Building the Kantorovich potential of four electrons on 10 sites of a triangular lattice

A finite lattice model has four electrons, at most one per site. Along two unit vectors at 60°, the sites are A (2,0), B (3,0), C (1,1), D (2,1), E (3,1), F (0,2), G (1,2), H (2,2), J (3,2), K (1,3):

    A B
   C D E
  F G H J
     K

The Coulomb pair energy 60/r is rounded to w = 60, 35, 30, 23, 20 at squared distances r² = 1, 3, 4, 7, 9. The mean occupations are ρ = A 0.6, B 0.2, C 0.4, D 0.7, E 0.5, F 0.2, G 0.5, H 0.4, J 0.3, K 0.2. A plan is a mixture of configurations (lists of occupied sites) with these means, and V is the least mean repulsion of any plan. No quantum state with these occupations has less.

The pair energies are
   B  C  D  E  F  G  H  J  K
A 60 60 60 35 30 35 30 23 23
B    35 60 60 23 30 35 30 23
C       60 30 60 60 35 23 30
D          60 35 60 60 35 35
E             23 35 60 60 30
F                60 30 20 35
G                   60 30 60
H                      60 60
J                         35

Given any potential u on the sites, call a configuration's repulsion minus its sum of u its net energy. If c is the lowest of the 210 net energies, averaging gives V ≥ c + Σ u_i ρ_i. Start from u = 0. The lowest configurations are AFJK, BFJK, so V ≥ c = 30 + 23 + 23 + 20 + 35 + 35 = 166.

If every lowest configuration has at most k electrons in a set S, but ρ(S) > k, raising u on S by δ gains δ(ρ(S) − k), until a fuller configuration ties. Each step scans many sets for an S with a large gain. It lists the configurations that are lowest, then one that ties with them soonest and its present net energy.
1. S = DGH has ρ = 1.6 but gets none from AFJK, BFJK. AFHJ has 1 there, at 193, so δ = 27. Now u = (0, 0, 0, 27, 0, 0, 27, 27, 0, 0), c = 166, V ≥ 209.2.
2. S = CDEGH has ρ = 2.5 but gets at most 1 from AFHJ, AFJK, BFGJ, BFJK. AEFH has 2 there, at 208 − 27 = 181, so δ = 15. Now u = (0, 0, 15, 42, 15, 0, 42, 42, 0, 0), c = 151, V ≥ 231.7.
3. S = ABCDE has ρ = 2.4 but gets at most 2 from AEFH, AFHJ, BCGJ, BFGJ. CDEK has 3 there, at 245 − 15 − 42 − 15 = 173, so δ = 22. Now u = (22, 22, 37, 64, 37, 0, 42, 42, 0, 0), c = 107, V ≥ 240.5.
4. S = ABD has ρ = 1.5 but gets 1 from AEFH, BCGJ, CDEK. ADGJ has 2 there, at 243 − 22 − 64 − 42 = 115, so δ = 8. Now u = (30, 30, 37, 72, 37, 0, 42, 42, 0, 0), c = 99, V ≥ 244.5.
5. S = ABCDEGH has ρ = 3.3 but gets 3 from ADGJ, AEFH, BCGJ, BDFH, CDEK. ACEH has 4 there, at 250 − 30 − 37 − 37 − 42 = 104, so δ = 5. Now u = (35, 35, 42, 77, 42, 0, 47, 47, 0, 0), c = 84, V ≥ 246.

The lowest configurations can now be mixed into ρ, and such a plan attains the bound:
probability | configuration | repulsion | sum of u
0.3 | ADGJ | 60 + 35 + 23 + 60 + 35 + 30 = 243 | 159
0.2 | AEFH | 35 + 30 + 30 + 23 + 60 + 30 = 208 | 124
0.2 | CDEK | 60 + 30 + 30 + 60 + 35 + 30 = 245 | 161
0.1 | ADEG | 60 + 35 + 35 + 60 + 60 + 35 = 285 | 201
0.1 | BCDH | 35 + 60 + 35 + 60 + 35 + 60 = 285 | 201
0.1 | BCGH | 35 + 30 + 35 + 60 + 35 + 60 = 255 | 171
Hence V = 0.3·243 + 0.2·208 + 0.2·245 + 0.1·285 + 0.1·285 + 0.1·255 = 246, which is 75.1 below the mean field, Σ_{i<j} w_ij ρ_i ρ_j = 321.1. Relative to that 75.1, the gap was 107% initially, 49% after step 1, 7.3% after step 3 and 2.0% after step 4.

A state with this density exceeds V by its mean net energy above c. The next configurations are ABGH (2 above), ADFH (2 above), BDGJ (2 above), ACEG (5 above), ACEK (5 above) and ADEF (5 above), which ties with five others. So any state with this density, quantum or classical, whose repulsion is at most 246.2 has at least 90% of its probability on the eleven lowest ones.